Bounds on the strength of the ³A″ → ³A′ line of triplet HOP

HOP lies in the yz plane, with z pointing from O to P and H on the +y side. It has O–H = 0.97 Å, O–P = 1.66 Å and ∠HOP = 114°. Ĥ is the Coulomb Hamiltonian of 12 electrons (12 more are frozen) in 9 orbitals: 6a′² 7a′² 8a′² 2a″² 9a′² 10a′¹ 3a″¹ of Hartree–Fock (ROHF) in cc-pVDZ, and the 2 virtual combinations closest to the STO-3G space. Its rounded integrals define a finite-basis problem, not the continuum one. Energies are in mEh, with totals counted from E(ROHF) = −416.158 Eh. The spin-averaged Fock levels are 6a′ −1361 (76% on O), 7a′ −789, 8a′ −632 (65% on O), 2a″ −546 (92% on O), 9a′ −509 (54% on P), 10a′ −137 (96% on P), 3a″ −122 (92% on P), 11a′ 376 (64% on P) and 12a′ 571 (55% on H). Percentages are uncertified weights of orbitals on atoms and, below, of vectors in excitations i → a of the ROHF determinant (only the largest are listed). The active orbitals are then relaxed to minimize the mean energy of the two states below (CASSCF), and keep their names.

ψ₀ is the lowest of 1722 ³A″ states and ψ₁ the lowest of 1680 ³A′ states (in Cs), ω above it. Bound T = |⟨ψ₁|Σx|ψ₀⟩|, with the sum over electrons, in bohr, and this component's oscillator strength f = ⅔ωT² (ω in Eh), given sharp floors under the next level of each symmetry. The trial pairs φ₀, φ₁ start from the determinant with ROHF's occupations and its best combination of single excitations (rank 0/1), and are improved by configuration interaction up to the given excitation ranks. Bounds are rounded outwards. Widths are taken from the printed bounds; other table entries, intermediate steps and diagnostics use unrounded values.

As an exception, the bounds on f come from the printed ones on T and ω. The sines s₀ and s₁ and the margin e are rounded up, and the percentage after “at least” down.

ψ₁ is 94% 9a′ → 3a″. The second levels, rounded down and proved by untimed Cholesky factorizations, are β = 149 for ³A″ (93% 9a′ → 10a′) and 182 for ³A′ (92% 2a″ → 10a′). Filling the highest eigenvalues of x in these orbitals, 1.19, 0.67, 0, 0, 0, 0 and 0, with 12 electrons gives ‖Σx‖ ≤ 3.8.

A trial state with mean energy E and spread σ is within an angle tan θ ≤ σ/(β − E) of its target; call the resulting sines s₀ and s₁. Let t = |⟨φ₁|Σx|φ₀⟩|, and let Δ_j = √(‖Σx φ_j‖² − t²) be the size of whatever else the operator makes of φ_j. Splitting each ψ along and across its φ, Cauchy–Schwarz puts T within e = s₁Δ₀ + s₀Δ₁ + s₀s₁‖Σx‖ of t cos θ₀ cos θ₁.

At rank 4/5, tan θ₀ ≤ 7.832/(149 + 61.164) and tan θ₁ ≤ 1.205/(182 − 160.299), so s₀ = 0.0373 and s₁ = 0.0555. There t = 0.7413, Δ₀ = 0.873 (54% 7a′ → 3a″ and 33% 8a′ → 3a″) and Δ₁ = 0.379 (32% 2a″ → 3a″ and 25% 2a″ 9a′ → 3a″ 11a′). So e = 0.0555×0.873 + 0.0373×0.379 + 0.0373×0.0555×3.8 ≈ 0.071, and T lies between 0.9978×0.7413 − e and 0.7413 + e, in [0.66, 0.82]. Temple's corrections σ²/(β − E) are 0.292 and 0.0670, which put ω in [221.39, 221.76] about E₁ − E₀ = 221.463.
trial pair | dimensions | ms | t | Δ₀ | Δ₁ | s₀ | s₁ | T | ω | f
rank 0/1 | 1/13 | 0.2 | 0.8225 | 0.836 | 0.332 | no bound, as E > β | – | – | – | –
rank 2/3 | 250/777 | 33 | 0.7469 | 0.871 | 0.375 | 0.355 | 0.964 | [0, 3.1] | [−39, 252] | ≤ 1.7
rank 3/4 | 824/1422 | 250 | 0.7412 | 0.875 | 0.376 | 0.315 | 0.875 | [0, 2.7] | [150, 244] | [0, 1.2]
rank 4/5 | 1449/1659 | 630 | 0.7413 | 0.873 | 0.379 | 0.0373 | 0.0555 | [0.66, 0.82] | [221.39, 221.76] | [0.064, 0.100]
rank 5/6 | 1698/1680 | 750 | 0.7413 | 0.873 | 0.379 | 0.00769 | <10⁻⁷ | [0.7383, 0.7442] | [221.475, 221.489] | [0.0804, 0.0818]

At rank 4/5, 69% of e comes from the upper state's angle alone; the upper state is 22 below its β, and the lower one 210. At rank 5/6, where one trial state is all but exact, T's interval, of first order in the errors, is 0.80% of its middle wide, while ω's, of second order, is 0.0063%. This space has no diffuse or outer correlating orbitals, so the real line can lie far from the model's. The starting pair gives f = 0.100, at least 22% too high.